The low levels of Li₄H₂¹³⁺ as a piece of the face-centred cubic lattice

Nuclei 1–6, of charges 1, 3, 3, 3, 3, 1, are fixed at (0,0,0), (0,1,1), (1,0,1), (1,1,2), (1,2,1) and (2,2,2), in units of 1.2/√2. An electron in ℝ³, at distances r₁, …, r₆ from them, has H = −½Δ − 1/r₁ − 3/r₂ − 3/r₃ − 3/r₄ − 3/r₅ − 1/r₆ in atomic units. Which levels lie below −7.605, and in what order?

Bounds are rounded outwards (lower ones down, upper ones up). Gaps come from the printed bounds.

The point group C₂ makes the sites within {1,6}, {2,4} and {3,5} equivalent. Its 2 symmetry sectors are named here by a function that belongs to each, about the centroid, (s) being the invariant one. The second level of (s) is called 2(s). One s orbital on each of the 6 sites spans 3×(s) and 3×(y), and the 18 p orbitals span 9×(s) and 9×(y).

The table gives the distances Rᵢⱼ and, from their unrounded values, the potential of the other charges Zⱼ and ⟨H⟩ (rounded up) in each nucleus's own 1s orbital.
site | to 1 | to 2 | to 3 | to 4 | to 5 | to 6 | Σ Zⱼ/Rᵢⱼ | 1s energy
1 | 0 | 1.2 | 1.2 | 2.08 | 2.08 | 2.94 | 8.23 | −7.58
2 | 1.2 | 0 | 1.2 | 1.2 | 1.2 | 2.08 | 8.81 | −13.2
3 | 1.2 | 1.2 | 0 | 1.2 | 1.70 | 2.08 | 8.08 | −12.5

By Birman–Schwinger, the levels below −(3.9)²/2 are as many as the eigenvalues above 3.9 of Σ ZᵢPᵢₙ/n, where Zᵢ is site i's charge and Pᵢₙ projects on its shell n of Sturmians (hydrogen orbitals with exponent 3.9) in the inner product of −½Δ + 7.605. Past shell N, replacing 1/n by 0 can only lower that count, and by 1/(N+1) only raise it. The larger count is finite once 14/(N+1) < 3.9, from N = 3 on. Interval arithmetic gives these numbers of levels in each sector, and of states in all:
N | (s) | (y) | states | time
2 | ≥1 | ≥0 | ≥1 | 4 ms
3 | 1–12 | 2–12 | 3–24 | 10 ms
4 | 2–7 | 2–5 | 4–12 | 20 ms
6 | 4–5 | 2–4 | 6–9 | 70 ms
8 | 5 | 4 | 9 | 0.3 s
So exactly 9 states, not counting spin, lie below −7.605.

Moving the exponent from 3.9 until a count changes encloses each level E.
level | N=4 (0.2 s) | N=6 (0.3 s) | N=9 (3.4 s) | functions | last gap/(−E)
1(s) | [−15.5, −13.0] | [−14.77, −14.18] | [−14.61, −14.44] | 855 | 1%
2(s) | [−13.9, −9.1] | [−12.4, −10.9] | [−11.97, −11.58] | 855 | 3%
3(s) | [−9.83, −6.60] | [−9.09, −8.56] | [−8.975, −8.877] | 855 | 1%
4(s) | [−9.25, −6.32] | [−8.59, −8.05] | [−8.515, −8.467] | 855 | 0.6%
5(s) | [−8.93, −5.70] | [−8.05, −7.56] | [−7.935, −7.870] | 855 | 0.8%
1(y) | [−14.3, −10.2] | [−13.1, −11.9] | [−12.76, −12.47] | 855 | 2%
2(y) | [−14.2, −9.9] | [−13.0, −11.8] | [−12.63, −12.31] | 855 | 3%
3(y) | [−9.34, −5.73] | [−8.39, −7.59] | [−8.18, −8.00] | 855 | 2%
4(y) | [−8.96, −5.52] | [−8.23, −7.55] | [−8.10, −7.97] | 855 | 2%
Of 20 pairs of levels in different sectors, these columns order 9, 14 and 20. N = 9 proves 1(s) < (1(y), 2(y), overlapping) < 2(s) < 3(s) < 4(s) < (3(y), 4(y), overlapping) < 5(s).

The counts are also what Lehmann's method needs. If (H−λ)(H+7.605) is negative on the span of m independent trial functions of a sector, the top m of its counted levels lie above λ. With Ritz's upper bounds, even-tempered s, p, d and f Gaussians of that symmetry give
1(y) in [−12.64313, −12.64288], 2(y) in [−12.50545, −12.50520], 3(y) in [−8.1144, −8.1107] and 4(y) in [−8.0605, −8.0526] (456 functions, 13 s).
Taking the better of each pair of bounds, 1(s) < 1(y) < 2(y) < 2(s) < 3(s) < 4(s) < 3(y) < 4(y) < 5(s).

The first excitation, to 1(y), costs between 1.79 and 1.97.

With all lengths times 0.5, N = 9 gives 1(s) in [−24.523, −24.458], 1(y) in [−18.19, −18.08], 2(y) in [−17.258, −17.157], 2(s) in [−15.593, −15.504], 3(s) in [−11.782, −11.752], 4(s) in [−11.252, −11.161], 3(y) in [−10.052, −9.997], 4(y) in [−9.767, −9.702] and 5(s) in [−10.291, −10.267]. So on the way 3(y) crosses 5(s) and 4(y) crosses 5(s).